How much charge puts NaHe¹²⁺'s 4fφ level at −4.5?

An electron in ℝ³ has H = −½Δ − λ(11/r_A + 2/r_B) in atomic units, with A and B fixed 0.5 apart. 4fφ is the lowest level with axial angular momentum 3. We enclose the coupling λ at which its energy is −4.5.

Bounds are rounded outwards (lower ones down, upper ones up), and the denominator ⟨P·WP⟩ is rounded down. Gaps come from the printed bounds.

Put ξ = (r_A+r_B)/0.5, η = (r_B−r_A)/0.5 and ψ = (x+iy)³e^(−0.75ξ)P(ξ,η), with AB along z. Times 2r_Ar_B, the equation becomes LP = λWP, with W = 6.5ξ + 4.5η ≥ 2 and
LP = −(ξ²−1)(P_ξξ − 1.5P_ξ) − 8ξ(P_ξ − 0.75P) − (1−η²)(P_ηη − 0.5625P) + 8ηP_η.
L is symmetric for the weight [(ξ²−1)(1−η²)]³e^(−1.5ξ), under which ξ and η are independent, with ⟨ξ⟩ = 2147/435, ⟨ξ²⟩ = 35657/1305, ⟨η²⟩ = 1/9, ⟨η⁴⟩ = 1/33, ⟨η⁶⟩ = 5/429 and ⟨η⁸⟩ = 7/1287.

λ is the lowest eigenvalue of this problem, and Temple's bound needs a floor ρ under the second. The values of 1/λ are the eigenvalues of the attraction relative to −½Δ + 4.5. For one charge Z they are (1/3)Z times 1/4 (once), 1/5, 1/6, …, from hydrogen's levels at m = 3. By Weyl's inequality, the sum's second is at most A's second plus B's first. So 1/λ₂ ≤ (11/3)(1/5) + (2/3)(1/4), and ρ = 10/9 will do. Adding the two top ones already gives λ ≥ 12/13.

L acts as
L(1) = 0.5625 + 6ξ − 0.5625η²,
L(η) = 8.5625η + 6ξη − 0.5625η³,
L(η²) = −2 + 18.5625η² + 6ξη² − 0.5625η⁴,
so P = 13 + 7η + 2η² has LP = 3.3125 + 78ξ + 59.9375η + 42ξη + 29.8125η² + 12ξη² − 3.9375η³ − 1.125η⁴ and WP = 84.5ξ + 58.5η + 45.5ξη + 31.5η² + 13ξη² + 9η³.
Then ⟨P·LP⟩/⟨P·WP⟩ ≈ 5474.6345/5880.5257, the mean, is between 0.930977 and 0.930978, so λ ≤ 0.930978. The residual f = LP − 0.93WP is
3.3125 − 0.585ξ + 5.5325η − 0.315ξη + 0.5175η² − 0.09ξη² − 12.3075η³ − 1.125η⁴.
Averaged over η, f² is about 12.169 − 4.1220ξ + 0.36520ξ², and its exact coefficients give ⟨f²⟩ ≤ 1.81. The variance is at most ⟨f²/W⟩/⟨P·WP⟩, and W ≥ 2 puts that under 1.81/(2×5880.5257) ≤ 0.000154. Temple's bound, mean − variance/(ρ − mean), is λ ≥ 0.930977 − 0.000154/(10/9 − 0.930978) ≥ 0.93012.

Goerisch's device recovers what W ≥ 2 wastes: for any polynomial w, ⟨f²/W⟩ ≤ 2⟨fw⟩ − ⟨Ww²⟩ + ⟨(f−Ww)²⟩/2. From 0.905 at w = 0, the best w of degrees (0,1) in ξ and η gives 0.891 (λ ≥ 0.930135), (1,2) gives 0.411 (λ ≥ 0.930588), (1,4) gives 0.181 (λ ≥ 0.930806), (2,6) gives 0.0973 (λ ≥ 0.930885) and (4,8) gives 0.0731 (λ ≥ 0.930907).

At w = 0, dropping any term but the 13 from 13 + 7η + 2η² leaves [0.739, 0.939] without 7η and [0.918, 0.932] without 2η².

Lehmann's method maximizes Temple's bound over all P of given degrees in ξ and η, still with ρ = 10/9. The small w has the same degrees as P, and the large w, which the gap refers to, one more in ξ and two more in η. Each row raises whichever degree turns out to help more.
degrees | λ ≥ (small w) | λ ≥ (large w) | λ ≤ | gap/λ | time
(0,0) | 0.757 | 0.921 | 0.939 | 1.9% | 3 ms
(0,1) | 0.9228 | 0.9301 | 0.9312 | 0.12% | 4 ms
(0,2) | 0.93017 | 0.93081 | 0.93098 | 0.018% | 8 ms
(1,2) | 0.930725 | 0.930903 | 0.930950 | 0.0050% | 20 ms
(2,2) | 0.930797 | 0.930923 | 0.930948 | 0.0027% | 40 ms
(2,3) | 0.9309212 | 0.9309369 | 0.9309447 | 0.00084% | 70 ms
(3,3) | 0.9309364 | 0.9309418 | 0.9309444 | 0.00028% | 0.1 s
(4,3) | 0.93094048 | 0.93094334 | 0.93094430 | 0.00010% | 0.2 s
(5,3) | 0.93094166 | 0.93094381 | 0.93094429 | 5.2×10⁻⁵% | 0.3 s

By scaling, charges 11 and 2 at the distance 0.5λ have the energy (−4.5)/λ². By the virial theorem, distance times energy falls as they part, so NaHe¹²⁺ at 0.5 has 4fφ below (−4.5)/0.930945 ≤ −4.833.